Two qubits, and one mode with transverse coupling

With Pauli matrices X, Y, Z and an untruncated oscillator a, in units of a's quantum,
H = 0.5(Z₁ + Z₂) + a†a + (0.8X₁ + 0.4X₂)(a + a†).
Bound the ground energy E from below, by sums of squares and by constraints on the ground state's moments.

Bounds are rounded outwards (lower ones down, upper ones up). Gaps and percentages come from the printed numbers, unless stated otherwise.

H is real and commutes with Z₁Z₂(−1)^(a†a). A Ritz state with up to 12 quanta gives E ≤ −1.70437691, which is S ≈ 0.704 below the uncoupled level at −1.000. Dropping the square A†A with A = 0.8X₁ + 0.4X₂ + a leaves −0.8 + 0.5(Z₁ + Z₂) − 0.64X₁X₂, so E ≥ −1.9873, a gap of 0.40 S.

Any other squares A†A may be dropped too, if what remains acts on the qubits alone. Letting A combine a, a† and qubit operators of the same symmetry gives −1.7627, closing 79% of that gap. Further terms in A, the best pair first, with the runners-up in brackets:
X₁X₂a and X₁X₂a†: −1.7149, 96% closed (in their place, the pair with Z₁a would reach about −1.7322 and that with Z₁Z₂a −1.7343).
Y₁Y₂a and Y₁Y₂a†: −1.7108, 98% closed (in their place, the pair with Z₁Z₂a would reach about −1.7108 and that with Z₂a −1.7114).
Z₂a and Z₂a†: −1.7074, 99% closed (in their place, the pair with Z₁Z₂a would reach about −1.7084 and that with iX₁Y₂a −1.7088).
Z₁Z₂a and Z₁Z₂a†: −1.7055, 99.6% closed (in their place, the pair with Z₁a would reach about −1.7069 and that with iX₁Y₂a −1.7069).

Pruned and rounded, such a certificate is H = R + Σ Qᵢⱼvᵢ†vⱼ, with Q positive semidefinite and given by its lower triangle:
v = (X₁, iY₁, X₂, iY₂, iY₁Z₂, iZ₁Y₂, a, a†, X₁X₂a, X₁X₂a†),
Q = [0.492; −0.083, 0.025; 0.28, −0.073, 0.412; −0.206, 0.058, −0.182, 0.148; 0.149, −0.024, 0.029, −0.06, 0.063; −0.156, 0.03, −0.034, 0.075, −0.066, 0.077; 0.419, −0.061, 0.201, −0.152, 0.132, −0.134, 0.371; 0.202, −0.061, 0.188, −0.152, 0.058, −0.075, 0.145, 0.16; 0.209, −0.056, 0.364, −0.139, 0.005, −0.006, 0.145, 0.145, 0.333; −0.198, 0.056, −0.185, 0.139, −0.054, 0.068, −0.145, −0.145, −0.145, 0.136].
Expanding reproduces H's terms with oscillators, for example:
X₁a: 0.419 + 0.202 + 0.364 − 0.185 = 0.8
X₂a: 0.209 − 0.198 + 0.201 + 0.188 = 0.4
a†a: 0.371 + 0.16 + 0.333 + 0.136 = 1
iY₁a: 0.061 − 0.061 = 0
iY₂a: 0.152 − 0.152 = 0
X₁Z₂a: 0.139 − 0.139 = 0
iY₁Z₂a: −0.132 + 0.058 + 0.006 + 0.068 = 0
Z₁X₂a: 0.056 − 0.056 = 0
iZ₁Y₂a: −0.005 − 0.054 + 0.134 − 0.075 = 0
a²: 0.145 − 0.145 = 0
What remains is R = −1.513 + 0.184(Z₁ + Z₂) − 0.138(X₁X₂ − Y₁Y₂) + 0.23Z₁Z₂, whose lowest eigenvalue gives E ≥ −1.743. This short version closes 86% of the first gap.

Allowing every A that is linear in the oscillator is the same as minimizing ⟨H⟩ over moments of degree 2 with all ⟨A†A⟩ ≥ 0, and gives −1.7055. An eigenstate also has ⟨[H, O]⟩ = 0, which that optimum violates. Of the most violated cases, these four gain most, with shares from unrounded bounds:
[H, X₂a] = −0.4 − 0.8X₁X₂ − X₂a + iY₂a has the mean −0.0076. Imposed alone, it closes 3.6% of what is left.
[H, X₁a] = −0.8 − 0.4X₁X₂ − X₁a + iY₁a has the mean 0.0061. Imposed alone, it closes 3.4% of what is left.
[H, X₁Z₂a] = −0.8Z₂ − 0.4iX₁Y₂ − X₁Z₂a + iY₁Z₂a − 0.8i(X₁Y₂a² + X₁Y₂a†a) has the mean −0.0087. Imposed alone, it closes 1.9% of what is left.
[H, Z₁X₂a] = −0.4Z₁ − 0.8iY₁X₂ − Z₁X₂a + iZ₁Y₂a − 1.6i(Y₁X₂a² + Y₁X₂a†a) has the mean −0.0098. Imposed alone, it closes 1.5% of what is left.
A ground state has ⟨O†[H, O]⟩ ≥ 0 as well, since O cannot lower its energy. One case limits the fourth moment:
O = a²: ⟨1.6X₁a†²a + 0.8X₂a†²a + 2a†²a²⟩ ≤ 0.

In the table O runs over the products whose commutator fits the degree, and ⟨Oᵢ†[H, Oⱼ]⟩ is a positive matrix.
constraints | moments | lower bound | gap/S | time
degree 2: squares | 27 | −1.7055 | 0.0016 | 10 ms
and [H, O] | 27 | −1.704473 | 1.4e-4 | 20 ms
and O†[H, O] | 27 | −1.704473 | 1.4e-4 | 30 ms
degree 4: squares alone | 65 | −1.7055 | 0.0016 | 30 ms
and O†[H, O] for O = a² | 65 | −1.70499 | 8.7e-4 | 30 ms
and [H, O] | 65 | −1.704396 | 2.7e-5 | 30 ms
and O†[H, O] | 65 | −1.70437694 | 4.3e-8 | 0.2 s
Squares of degree 4 alone gain nothing, as their quartic terms cannot cancel. The solver's residuals are bounded with the ground state's ‖aᵏψ‖ ≤ 1.2ᵏ, which follows from taking those powers for O. Maximizing ⟨H⟩ under the last row's constraints gives E ≤ −1.7043769 with no trial state.

With ⟨H⟩ held below the Ritz bound, the sixth row encloses these moments of the equal mixture of ground states:
moment | first row's optimum (uncertified) | proved
⟨Z₁⟩ | −0.416 | [−0.421, −0.419]
⟨Z₂⟩ | −0.608 | [−0.6082, −0.6073]
⟨X₁a⟩ | −0.952 | [−0.940, −0.938]
⟨X₂a⟩ | −0.846 | [−0.842, −0.840]
⟨a²⟩ | 1.100 | [1.086, 1.089]
⟨a†a⟩ | 1.007 | [0.983, 0.986]